Temple's inequality for a well between two plateaus

(a) A particle on the line has H = −d²/dx² + V with V = 8 tanh⁴x + (1/2) tanh²x + (1/2) tanh x (ħ²/2m = 1). E₀ is its lowest energy. Enclose E₀ from the mean and variance of H in simple states, with a proved bound on the next level.
(b) As in (a), with V = 12 tanh⁴x + (1/2) tanh²x + (1/2) tanh x.
(c) As in (a), with V = 20 tanh⁴x + (1/2) tanh²x + (1/2) tanh x.

Bounds are rounded outwards (lower ones down, upper ones up), ρ is rounded down, and energy variances are rounded up. Gaps and percentages come from the rounded numbers as printed.

(a) Put t = tanh x ∈ (−1, 1), so that t′ = 1 − t² and V = 8t⁴ + t²/2 + t/2, which tends to 8 on the left and 9 on the right.

Let E₁ be the bottom of the rest of the spectrum. The Rosen–Morse potential V₀ = 88t²/9 + 4t/9 has levels eₙ = 88/9 − (8/3 − n)² − (4/81)/(8/3 − n)² while 8/3 − n > √2/3, and a continuum from 28/3. Since
  V − V₀ + 11/4 = 8t⁴ − 167t²/18 + t/18 + 11/4 = 8(t² − 7/12)² + (1/18)(t + 1/2)² + 1/72 ≥ 0
min–max gives E₁ ≥ 1571/225 − 11/4 = 3809/900.

If E₁ ≥ ρ, then (H − E₀)(H − ρ) ≥ 0, so a state of mean energy η < ρ and variance σ² gives Temple's bounds η − σ²/(ρ − η) ≤ E₀ ≤ η. Take ρ = 21/5.

For ψ = φ = sech²x, (H − 2)ψ = (8t⁴ − 11t²/2 + t/2)φ. Averaging over the normalized φ², (n + 4)⟨tⁿ⁺¹⟩ = n⟨tⁿ⁻¹⟩, so ⟨t⟩ = 0, ⟨t²⟩ = 1/5, ⟨t³⟩ = 0, ⟨t⁴⟩ = 3/35, ⟨t⁵⟩ = 0, ⟨t⁶⟩ = 1/21 and ⟨t⁸⟩ = 1/33. Then
  (ψ, (H − 2)ψ) = ⟨8t⁴ − 11t²/2 + t/2⟩ = 24/35 − 11/10 = −29/70
  ‖(H − 2)ψ‖² = ⟨64t⁸ − 88t⁶ + 8t⁵ + 121t⁴/4 − 11t³/2 + t²/4⟩ = 64/33 − 88/21 + 363/140 + 1/20 = 181/462
so η = 2 − 29/70 = 111/70 and σ² = 181/462 − (29/70)² < 0.221. Thus E₀ ≥ 111/70 − 0.221/(21/5 − 111/70) > 1.501.

So 1.501 ≤ E₀ ≤ 1.586, a gap of 5.2% of the zero-point energy (1.63). Numerically (uncertified) E₀ ≈ 1.5581. On the same scale the lower bound misses it by 3.5%, and the upper by 1.7%. By Eckart's inequality this state has a squared overlap of at least (ρ − η)/(ρ − E₀) ≥ (183/70)/(21/5 − 1.501) ≥ 0.968 with the true one.

(b) Put t = tanh x ∈ (−1, 1), so that t′ = 1 − t² and V = 12t⁴ + t²/2 + t/2, which tends to 12 on the left and 13 on the right.

The Rosen–Morse potential V₀ = 12t² + t/2 has levels eₙ = 12 − (3 − n)² − (1/16)/(3 − n)² while 3 − n > 1/2, and a continuum from 23/2. Since
  V − V₀ + 14/5 = 12t⁴ − 23t²/2 + 14/5 = 12(t² − 23/48)² + 43/960 ≥ 0
min–max gives E₁ ≥ 511/64 − 14/5 = 1659/320.

Take ρ = 31/6.

For ψ = φ = (sech x)^(5/2), (H − 5/2)ψ = (12t⁴ − 33t²/4 + t/2)φ. Averaging over the normalized φ², (n + 5)⟨tⁿ⁺¹⟩ = n⟨tⁿ⁻¹⟩, so ⟨t⟩ = 0, ⟨t²⟩ = 1/6, ⟨t³⟩ = 0, ⟨t⁴⟩ = 1/16, ⟨t⁵⟩ = 0, ⟨t⁶⟩ = 1/32 and ⟨t⁸⟩ = 7/384. Then
  (ψ, (H − 5/2)ψ) = ⟨12t⁴ − 33t²/4 + t/2⟩ = 3/4 − 11/8 = −5/8
  ‖(H − 5/2)ψ‖² = ⟨144t⁸ − 198t⁶ + 12t⁵ + 1089t⁴/16 − 33t³/4 + t²/4⟩ = 21/8 − 99/16 + 1089/256 + 1/24 = 563/768
so η = 5/2 − 5/8 = 15/8 and σ² = 563/768 − (5/8)² = 263/768. Thus E₀ ≥ 15/8 − (263/768)/(31/6 − 15/8) = 4477/2528 > 1.770.

So 1.770 ≤ E₀ ≤ 1.875, a gap of 5.5% of the zero-point energy (1.91). Numerically (uncertified) E₀ ≈ 1.8474. On the same scale the lower bound misses it by 4.1%, and the upper by 1.4%. By Eckart's inequality this state has a squared overlap of at least (ρ − η)/(ρ − E₀) ≥ (79/24)/(31/6 − 1.77) ≥ 0.969 with the true one.

(c) Put t = tanh x ∈ (−1, 1), so that t′ = 1 − t² and V = 20t⁴ + t²/2 + t/2, which tends to 20 on the left and 21 on the right.

The Rosen–Morse potential V₀ = 63t²/4 has levels eₙ = 63/4 − (7/2 − n)² while 7/2 − n > 0, and a continuum from 63/4. Since
  V − V₀ + 10/3 = 20t⁴ − 61t²/4 + t/2 + 10/3 = 20(t² − 2/5)² + (3/4)(t + 1/3)² + 1/20 ≥ 0
min–max gives E₁ ≥ 19/2 − 10/3 = 37/6.

Take ρ = 37/6.

For ψ = φ = sech³x, (H − 3)ψ = (20t⁴ − 23t²/2 + t/2)φ. Averaging over the normalized φ², (n + 6)⟨tⁿ⁺¹⟩ = n⟨tⁿ⁻¹⟩, so ⟨t⟩ = 0, ⟨t²⟩ = 1/7, ⟨t³⟩ = 0, ⟨t⁴⟩ = 1/21, ⟨t⁵⟩ = 0, ⟨t⁶⟩ = 5/231 and ⟨t⁸⟩ = 5/429. Then
  (ψ, (H − 3)ψ) = ⟨20t⁴ − 23t²/2 + t/2⟩ = 20/21 − 23/14 = −29/42
  ‖(H − 3)ψ‖² = ⟨400t⁸ − 460t⁶ + 20t⁵ + 529t⁴/4 − 23t³/2 + t²/4⟩ = 2000/429 − 2300/231 + 529/84 + 1/28 = 3119/3003
so η = 3 − 29/42 = 97/42 and σ² = 3119/3003 − (29/42)² < 0.562. Thus E₀ ≥ 97/42 − 0.562/(37/6 − 97/42) > 2.163.

So 2.163 ≤ E₀ ≤ 2.310, a gap of 6.3% of the zero-point energy (2.33). Numerically (uncertified) E₀ ≈ 2.2785. On the same scale the lower bound misses it by 5.0%, and the upper by 1.4%. By Eckart's inequality this state has a squared overlap of at least (ρ − η)/(ρ − E₀) ≥ (27/7)/(37/6 − 2.163) ≥ 0.963 with the true one.